Barta's bound for the XXZ model on a 14-site fragment of the square lattice

For 14 spins 1/2, H = Σ (SᵢˣSⱼˣ + SᵢʸSⱼʸ + 2 SᵢᶻSⱼᶻ) over 19 bonds: 1–2, 1–4, 2–3, 2–5, 3–6, 4–5, 4–9, 5–6, 5–10, 6–7, 6–11, 8–9, 9–10, 9–12, 10–11, 10–13, 11–14, 12–13, 13–14. Bound the lowest energy E with total Sᶻ = 0, and the step from E to the lowest energy with Sᶻ = 1.

Bounds are rounded outwards (lower ones down, upper ones up) unless marked “about”, and the stars' minima are rounded down. Errors and the step's range come from the printed bounds.

Rotating the sublattice {1,3,5,7,9,11,13} by π about z (Marshall) makes every exchange element −1/2, so E ≥ min Hψ/ψ for any ψ > 0 on the 3432 configurations with 7 spins down. If a counts antiparallel bonds, ψ = 1 has Hψ/ψ = 9.5 − 1.5a. As a is at most 19 and averages 19×2×7×7/(14×13) = 133/13, −19 ≤ E ≤ −5.846.

Take ψ = tᵃ with t = 1.43. Exchanging an antiparallel bond's spins adds −½t^(the change in a) to the diagonal energy. The worst configuration at each a:
a | configurations | down spins of the worst | Hψ/ψ
19 | 2 | {1,3,5,7,9,11,13} | −9.5 − ½(8t⁻³ + 2t⁻⁴ + 6t⁻⁵ + 3t⁻⁶) ≥ −11.785
17 | 2 | {1,3,5,8,9,11,13} | −7.5 − ½(2t⁻² + 8t⁻³ + 2t⁻⁴ + 4t⁻⁵ + t⁻⁶) ≥ −9.989
16 | 24 | {2,4,6,8,10,11,12} | −6.5 − ½(t³ + 3t⁻¹ + t⁻² + 4t⁻³ + 4t⁻⁴ + 3t⁻⁵) ≥ −10.669
15 | 48 | {2,3,4,7,9,11,13} | −5.5 − ½(2t + 1 + 4t⁻¹ + 2t⁻² + 6t⁻³) ≥ −10.344
14 | 108 | {1,3,5,7,9,10,13} | −4.5 − ½(t⁵ + t + 3t⁻¹ + 3t⁻² + 6t⁻³) ≥ −11.014
13 | 250 | {1,3,7,9,10,11,13} | −3.5 − ½(t⁶ + 10t⁻¹ + 2t⁻²) ≥ −11.762
12 | 428 | {1,3,7,9,10,11,12} | −2.5 − ½(t⁴ + 5t + 5t⁻¹ + t⁻²) ≥ −10.159
11 | 616 | {2,5,6,8,10,11,12} | −1.5 − ½(t⁵ + t³ + 3t + 2 + 3t⁻¹ + t⁻²) ≥ −10.391
10 | 724 | {2,4,5,7,9,10,13} | −0.5 − ½(t⁵ + t⁴ + 5t + 1 + 2t⁻¹) ≥ −10.355
9 | 582 | {1,5,6,7,10,11,13} | 0.5 − ½(t⁶ + t⁴ + 4t + 3t⁻¹) ≥ −9.776
8 | 356 | {3,4,5,6,9,10,11} | 1.5 − ½(t⁵ + 4t³ + t² + 2t) ≥ −9.791
7 | 212 | {4,5,6,7,9,10,11} | 2.5 − ½(2t⁵ + t⁴ + 2t³ + t² + t) ≥ −10.233
6 | 56 | {1,2,4,7,8,9,12} | 3.5 − ½(t⁶ + 3t³ + 2t) ≥ −6.592
5 | 22 | {1,2,4,5,8,9,10} | 4.5 − ½(t⁶ + t⁴ + 3t³) ≥ −6.253
3 | 2 | {1…7} | 6.5 − ½(t⁶ + 2t⁵) ≥ −3.756
So E ≥ −11.785. Raising t worsens the row a = 13, and lowering it a = 19. Numerically, those values of a hold 3.1% and 70% of the true state's weight.

For comparison, a star of d bonds with Sᶻ = m has its lowest level at −Δ/4 − ½√((d+1)²/4 + (Δ² − 1)m²) if |m| ≤ (d − 1)/2, where Δ = 2 is the zz coupling. Its polarized states, at Δd/4, lie higher. H is the sum of the stars of 1, 2, 3 and 4 bonds around {1,3,5,7,9,11,13}, with the minima −0.5 − 2/4, −0.5 − ½√(1.5² + 3×0.5²), −0.5 − ½√(2² + 3×1²) and −0.5 − ½√(2.5² + 3×1.5²), so E ≥ −1 − 2×1.367 − 2×1.823 − 2×2.303 = −11.986.

The eigenvector certifies −10.71437 ≤ E ≤ −10.71436. Barta's and Rayleigh's bounds, each optimized, with parameters counted after symmetry and errors relative to that upper end:
  tᵃ (1 parameter): −11.778 (9.9%) and −10.075 (6.0%)
  a factor per bond (10 parameters, 0.1 s): −11.349 (5.9%) and −10.279 (4.1%)
  + pairs at distance 2 (24 parameters, 0.4 s): −10.993 (2.6%) and −10.508 (1.9%)
  + all pairs (42 parameters, 0.8 s): −10.849 (1.3%) and −10.640 (0.69%)
Rayleigh's best t is about 2.014, and at its unrounded value Barta's bound is about −59.9.

With 6 spins down, such functions give [−10.132, −9.787]. So by them alone the step lies between −10.132 + 10.64 = 0.508 and −9.787 + 10.849 = 1.062. That sector's eigenvector certifies [−9.85488, −9.85487], and the two eigenvectors narrow the difference to [0.85948, 0.8595].